An electron in a layer with a magnetic field and a Robin wall: local-energy bounds

In effective atomic units, H = −½ d²/dz² + 18(z − 0.25)² acts in the 1D continuum region 0 < z < 1, with ψ = 0 at z = 0 and ∂ψ/∂z = 0.25ψ at z = 1. A magnetic field B = 6 lies in the plane of the walls, and the momentum along them centres its parabola at z = 0.25. Bound E, the lowest level, from both sides.

Bounds, including intermediate ones, are rounded outwards (lower ones down, upper ones up). Gaps and shortfalls come from the printed numbers.

Since 1.125 − 9z + 18z² ≥ 0, and the lowest level without it is at least 0.9705, E ≥ 0.9705.

Put z = x and write ψ = f(x). On 0 < x < 1,
  Hf = [−4f″ + (9 − 72x + 144x²)f]/8.
The boundary conditions are f(0) = 0 and f′(1) = (1/4)f(1). If f > 0 inside, E lies between the extremes of the local energy e = Hf/f (Barta). For e to stay finite, f needs f″(0) = 0.

For f = a₀ + a₁x + a₂x² + a₃x³ that means a₀ = 0, a₂ = 0 and a₀ − 3a₁ − 7a₂ − 11a₃ = 0, so f = 11x − 3x³ = x(11 − 3x²). Then e = (171 − 792x + 1557x² + 216x³ − 432x⁴)/(88 − 24x²), which is least near x = 0.25 and greatest at x = 1, so 0.8 ≤ E ≤ 11.25.

Degree 4 allows:
  f = x(12 − 21x² + 13x³) = 12x − 21x³ + 13x⁴,
  f′ = 12 − 63x² + 52x³,
  f″ = −126x + 156x²,
  8·Hf = 612x − 1488x² + 1539x³ + 1629x⁴ − 3960x⁵ + 1872x⁶,
  e = (612 − 1488x + 1539x² + 1629x³ − 3960x⁴ + 1872x⁵)/(96 − 168x² + 104x³).
Expand both polynomials in x^j(1 − x)^(5 − j):
j | numerator | denominator | ratio
0 | 612 | 96 | 6.38
1 | 1572 | 480 | 3.28
2 | 1707 | 792 | 2.16
3 | 3438 | 560 | 6.14
4 | 1023 | 184 | 5.56
5 | 204 | 32 | 6.38
The denominators are positive, so f has no other zero and e is a weighted mean of the ratios. Rows 2 and 0, rounded outwards, prove 2.15 ≤ E ≤ 6.38. Subdivision sharpens that to 3.74 ≤ E ≤ 6.38, with e least near x = 0.37.

Degree 9 does better:
  f = x(15 − 18x² − 20x³ + 21x⁴ + 54x⁵ − 81x⁶ + 39x⁷ − 6x⁸) = 15x − 18x³ − 20x⁴ + 21x⁵ + 54x⁶ − 81x⁷ + 39x⁸ − 6x⁹,
  f′ = 15 − 54x² − 80x³ + 105x⁴ + 324x⁵ − 567x⁶ + 312x⁷ − 54x⁸,
  f″ = −108x − 240x² + 420x³ + 1620x⁴ − 3402x⁵ + 2184x⁶ − 432x⁷,
  8·Hf = 567x − 120x² + 318x³ − 5364x⁴ + 12645x⁵ − 12642x⁶ + 135x⁷ + 13959x⁸ − 14526x⁹ + 6048x¹⁰ − 864x¹¹,
  e = (567 − 120x + 318x² − 5364x³ + 12645x⁴ − 12642x⁵ + 135x⁶ + 13959x⁷ − 14526x⁸ + 6048x⁹ − 864x¹⁰)/(120 − 144x² − 160x³ + 168x⁴ + 432x⁵ − 648x⁶ + 312x⁷ − 48x⁸).
Expand both polynomials in x^j(1 − x)^(10 − j):
j | numerator | denominator | ratio
0 | 567 | 120 | 4.725
1 | 5550 | 1200 | 4.625
2 | 24753 | 5256 | 4.709
3 | 60900 | 13088 | 4.653
4 | 92991 | 20216 | 4.600
5 | 96156 | 20256 | 4.747
6 | 65070 | 13552 | 4.802
7 | 29007 | 6136 | 4.727
8 | 8871 | 1848 | 4.800
9 | 1659 | 344 | 4.823
10 | 156 | 32 | 4.875
Rows 4 and 10, rounded outwards, prove 4.599 ≤ E ≤ 4.875. Subdivision sharpens that to 4.667 ≤ E ≤ 4.875, with e least near x = 0.27.

The next level is Δ ≈ 9.42 higher. Polynomials fitted to flatten e about a numerical solution's energy, checked exactly, give:
degree | lower | upper | gap/Δ | seconds
5 | 3.8 | 5.7 | 0.20 | 0.009
7 | 4.63 | 4.85 | 0.023 | 0.01
9 | 4.7319 | 4.7405 | 9.1e-4 | 0.02
11 | 4.73600 | 4.73646 | 4.9e-5 | 0.03
14 | 4.7362268 | 4.7362319 | 5.4e-7 | 0.03

At E ≈ 4.736 the eigenfunction's series begins x − 1.20x³ − 1.5x⁴ + 2.23x⁵, and f/15 begins x − 1.2x³ − 1.33x⁴ + 1.4x⁵. The printed f of degree 9 has ⟨z⟩ ≈ 0.5897, against 0.5871 for the eigenfunction (both uncertified). Its bounds are 0.022 Δ apart, while its mean energy is only 3.7e-5 Δ above E (from unrounded values). The comparison bound falls short of the best upper bound by 0.40 Δ (potential's minimum).

The lowest level of H + gz is concave in g, with slope ⟨z⟩. Local-energy bounds put it above 4.79488 at g = 0.1, above 4.67746 at g = −0.1 and below 4.73623 at g = 0. The two chords give 0.5865 ≤ ⟨z⟩ ≤ 0.5877.